Charge transfer with three strictly correlated electrons on 9 sites of a simple cubic lattice

A finite lattice model has three electrons, at most one per site. The sites are A (0,0,0), B (0,1,0), C (0,1,1), D (1,2,1), E (5,1,0), F (6,1,0), G (6,0,1), H (6,1,1), J (6,2,1). The Coulomb pair energy 100/r is rounded to w = 100, 71, 58, 50, 41, 24, 20, 20, 19, 19, 17, 16, 16, 16 at squared distances r² = 1, 2, 3, 4, 6, 18, 25, 26, 27, 29, 36, 37, 38, 41. For 0 ≤ x ≤ 0.6 the mean occupations are ρ = A x, B 0.25, C 0.05 + x, D 0.6 − x, E 0.7 − x, F 0.35, G 0.35, H 0.35, J 0.35. A plan is a mixture of configurations (lists of occupied sites) with these means, and V(x) is the least mean repulsion of any plan.

The pair energies are
    B   C  D  E   F  G   H   J
A 100  71 41 20  16 16  16  16
B     100 58 20  17 16  16  16
C         71 20  16 16  17  16
D            24  19 19  20  20
E               100 58  71  58
F                   71 100  71
G                      100  50
H                          100

Lower bounds. For a potential u on the sites, let c be the least of repulsion minus summed u over the 84 configurations. Averaging over a plan gives V(x) ≥ c + Σ u_i ρ_i(x), a line of slope u_A + u_C − u_D − u_E. Each u below is optimal at the stated x, and a configuration that attains c is in brackets.
1. At x = 0, u = (0, 0, 0, 8, 106, 114, 72, 86, 73) has c = 107 − 192 = −85 (AEH) and Σuρ = 199.75 − 114x, so V ≥ 114.75 − 114x.
2. At x = 0.6, u = (27, 27, 27, 0, 30, 48, 27, 49, 27) has c = 103 − 102 = 1 (ACF) and Σuρ = 81.95 + 24x, so V ≥ 82.95 + 24x.
3. Lines 1 and 2 cross at x ≈ 0.23, where u = (0, 0, 1, 8, 45, 54, 33, 48, 34) has c = 76 − 62 = 14 (ADF) and Σuρ = 95.5 − 52x, so V ≥ 109.5 − 52x.
4. Lines 1 and 3 cross at x ≈ 0.08, where u = (0, 0, 0, 8, 85, 93, 72, 86, 73) has c = 107 − 171 = −64 (AEH) and Σuρ = 177.7 − 93x, so V ≥ 113.7 − 93x.
5. Lines 2 and 3 cross at x ≈ 0.35, where u = (0, 0, 0, 6, 45, 54, 33, 46, 33) has c = 76 − 60 = 16 (ADF) and Σuρ = 93.2 − 51x, so V ≥ 109.2 − 51x.
6. Lines 3 and 4 cross at x ≈ 0.10, where u = (0, 0, 0, 8, 46, 54, 33, 47, 34) has c = 76 − 62 = 14 (ADF) and Σuρ = 95.8 − 54x, so V ≥ 109.8 − 54x.

Upper bounds. At both ends, and wherever the highest line changes, a plan attains it:
x = 0: 0.25 DEH + 0.25 DFG + 0.15 BEJ + 0.1 BEH + 0.1 EGJ + 0.05 CEJ + 0.05 DEF + 0.05 DFJ costs 0.25·115 + 0.25·109 + 0.15·94 + 0.1·107 + 0.1·166 + 0.05·94 + 0.05·143 + 0.05·110 = 114.75.
Lines 1 and 4, x = 1.05/21 = 0.05: 0.3 DFG + 0.2 DEH + 0.15 BEJ + 0.1 BEH + 0.1 CEJ + 0.05 AEH + 0.05 DFJ + 0.05 EGJ costs 0.3·109 + 0.2·115 + 0.15·94 + 0.1·107 + 0.1·94 + 0.05·107 + 0.05·110 + 0.05·166 = 109.05.
Lines 4 and 6, x = 3.9/39 = 0.1: 0.3 DFG + 0.15 BEH + 0.15 CEJ + 0.1 AEH + 0.1 BEJ + 0.1 DEH + 0.05 DFJ + 0.05 DGJ costs 0.3·109 + 0.15·107 + 0.15·94 + 0.1·107 + 0.1·94 + 0.1·115 + 0.05·110 + 0.05·89 = 104.4.
Lines 6 and 3, x = 0.3/2 = 0.15: 0.25 BEH + 0.25 DFG + 0.2 CEJ + 0.1 AEH + 0.1 DGJ + 0.05 ADF + 0.05 DFJ costs 0.25·107 + 0.25·109 + 0.2·94 + 0.1·107 + 0.1·89 + 0.05·76 + 0.05·110 = 101.7.
Lines 3 and 5, x = 0.3: 0.25 BEH + 0.25 CGJ + 0.2 ADF + 0.1 AEH + 0.1 DFG + 0.05 CEJ + 0.05 CFJ costs 0.25·107 + 0.25·82 + 0.2·76 + 0.1·107 + 0.1·109 + 0.05·94 + 0.05·103 = 93.9.
Lines 5 and 2, x = 26.25/75 = 0.35: 0.3 CGJ + 0.25 ADF + 0.25 BEH + 0.1 AEH + 0.05 CFG + 0.05 CFJ costs 0.3·82 + 0.25·76 + 0.25·107 + 0.1·107 + 0.05·103 + 0.05·103 = 91.35.
x = 0.6: 0.25 ACF + 0.25 ACH + 0.15 BGJ + 0.15 CGJ + 0.1 BEH + 0.05 AFG + 0.05 AFJ costs 0.25·103 + 0.25·104 + 0.15·82 + 0.15·82 + 0.1·107 + 0.05·103 + 0.05·103 = 97.35.
Mixing neighbouring plans attains it in between, so V is exact throughout. Its greatest sag below its end-to-end chord is 13.25, and relative to that the largest gap was 68% with 2 lines, 5.5% with 3 and 0.72% with 4 or 5.

At a kink two potentials are optimal, so their difference stops a combination of counts n from fluctuating:
x | slope | in every optimal plan
0.05 | −114 → −93 | n(EF) = 1
0.1 | −93 → −54 | n(ABCD) = 1
0.15 | −54 → −52 | n(CH) − n(E) = 0
0.3 | −52 → −51 | 2n(DH) + n(CJ) = 2
0.35 | −51 → 24 | 11n(ABC) + 3n(H) − 3n(E) = 11, and also n(ABC) = 1
For any bias b between −51 and 24, V(x) − bx is least at x = 0.35.